Quantum bond vibrations in a C₁₄H₈ skeleton with two four-membered rings and two six-membered rings

In a Su–Schrieffer–Heeger model without Coulomb terms, 14 π electrons in all, each of spin ½, move on 14 carbon atoms, bonded along 1–2–3–4–5–6–7–8–1, 3–8, 5–12–13–14–11–12, 6–9–10–11. The one-electron matrix h has −t on each of the 17 bonds, and each t is the coordinate of its own untruncated oscillator, with the potential (t − 1)²/κ and the quantum ω. In units of an unstrained bond's hopping, κ = 1 and ω = 0.1. Enclose the ground energy E, counted from the free oscillators' zero-point energy.

Bounds are rounded outwards (lower ones down, upper ones up), and both terms of a bond's energy are rounded so as to lower it. The tables' gaps come from the printed numbers.

At t = 1, det(x + h) = x¹⁴ − 17x¹² + 106x¹⁰ − 301x⁸ + 396x⁶ − 213x⁴ + 31x² − 1. The occupied Hückel levels are −2.529, −2.226, −1.651, −1.345, −0.958, −0.393, −0.212, which give −18.628. A Lewis structure that doubles 1–8, 2–3, 4–5, 6–7, 9–10, 11–14, 12–13, at t = 2, gives E ≤ −7·3 = −21.

At any geometry the electrons' energy is at least −tr|X|, with X = h − μ, and tr|X| ≤ tr(A + XA⁻¹X)/2 for every matrix A > 0. That is quadratic in the t's, so H lies above a set of softened harmonic oscillators. For μ = 0 and a diagonal A, each atom adds −A/2. A bond gains −ct², with c the mean of 1/A on its two atoms, and its ground energy is −c/(1 − κc) + (ω/2)(√(1 − κc) − 1).
A = 2.6, as in McClelland's bound, gives E ≥ −14·1.3 − 17(0.625 + 0.0108) = −29.0086. Better, take A = 2.4 on the eight atoms with two bonds and 2.8 on the six atoms with three bonds:
three bonds of type 2–2: c = 5/12, 1 − κc = 7/12, energy −0.7143 − 0.0119
ten bonds of type 2–3: c = 65/168, 1 − κc = 103/168, energy −0.6311 − 0.0109
four bonds of type 3–3: c = 5/14, 1 − κc = 9/14, energy −0.5556 − 0.01
So E ≥ −(8·2.4 + 6·2.8)/2 − 3·0.7262 − 10·0.642 − 4·0.5656 = −28.861.

From above, relaxing the bonds to t = 1 + κp, with p the bond order, moves the levels to −3.88, −3.35, −2.53, −2.11, −1.66, −1.03, −0.81, at an elastic cost of 6.154. From the unrounded levels, that determinant gives E ≤ −24.582, and mixing in states with one phonon and one electron–hole pair gives E ≤ −24.651 (50 ms). The unrounded levels' HOMO–LUMO gap goes from 0.425 to 1.619. The tables give upper minus lower bound relative to the upper bound's gain over Hückel, here 6.023. The choice A = |X|, with μ at the Fermi level, makes the inequality exact at one geometry. At the relaxed one its diagonal is 2.03, 2.03, 2.34, 2.12, 2.45, 2.45, 2.12, 2.33, 2.10, 2.19, 2.29, 2.23, 2.03, 2.01. The first two rows are worked above, and each later bound is a separate certificate with a full matrix A.
A | E ≥ | gap
a number | −29.0086 | 72%
by number of bonds | −28.861 | 70%
|X| with every t ≈ 1.54 | no bound: the oscillators are unstable | undefined
|X| at the relaxed geometry | −24.916 | 4.4%
optimized (30 ms) | −24.910 | 4.3%

At the relaxed geometry the comparison potential touches the true one and is convex, so for classical nuclei that geometry is the global minimum (to 10⁻⁶ in energy). The optimized A leaves frequencies of 0.21 to 0.82 times ω. Against the determinant it loses 0.328, 1.7% of that in the potential's minimum and 98.3% in zero-point energy, while the phonon admixture gains 0.069. Uncertified:
bonds | Hückel p | relaxed t | mean t in the lower bound
1–2 | 0.77 | 1.92 | 1.89
1–8, 2–3 | 0.37 | 1.22 | 1.24
3–4 | 0.76 | 1.84 | 1.81
3–8 | 0.38 | 1.38 | 1.38
4–5 | 0.49 | 1.41 | 1.43
5–6 | 0.44 | 1.51 | 1.50
5–12 | 0.66 | 1.66 | 1.64
6–7 | 0.49 | 1.42 | 1.44
6–9 | 0.65 | 1.66 | 1.63
7–8 | 0.75 | 1.83 | 1.80
9–10 | 0.59 | 1.62 | 1.63
10–11 | 0.71 | 1.70 | 1.68
11–12 | 0.52 | 1.61 | 1.57
11–14 | 0.26 | 1.12 | 1.16
12–13 | 0.27 | 1.13 | 1.17
13–14 | 0.85 | 1.96 | 1.91

one change | range of relaxed t | E ≥, relaxed A | E ≥, optimized A | E ≤ | gap
ω = 0.03 | as above | −24.683 | −24.683 | −24.604 | 1.3%
ω = 0.3 | as above | −25.582 | −25.533 | −24.772 | 12%
ω = 0.5 | as above | −26.248 | −26.124 | −24.877 | 20%
ω = 1 | as above | −27.913 | −27.491 | −25.088 | 37%
κ = 0.1 | 1.02 to 1.09 | −19.255 | −19.254 | −19.209 | 7.7%
κ = 0.2 | 1.04 to 1.18 | −19.880 | −19.879 | −19.796 | 7.1%
κ = 0.3 | 1.06 to 1.27 | −20.506 | −20.503 | −20.389 | 6.5%
κ = 1.2 | 1.13 to 2.16 | unstable | −26.182 | −25.894 | 4.0%
κ = 1.5 | 1.14 to 2.46 | unstable | −28.101 | −27.771 | 3.6%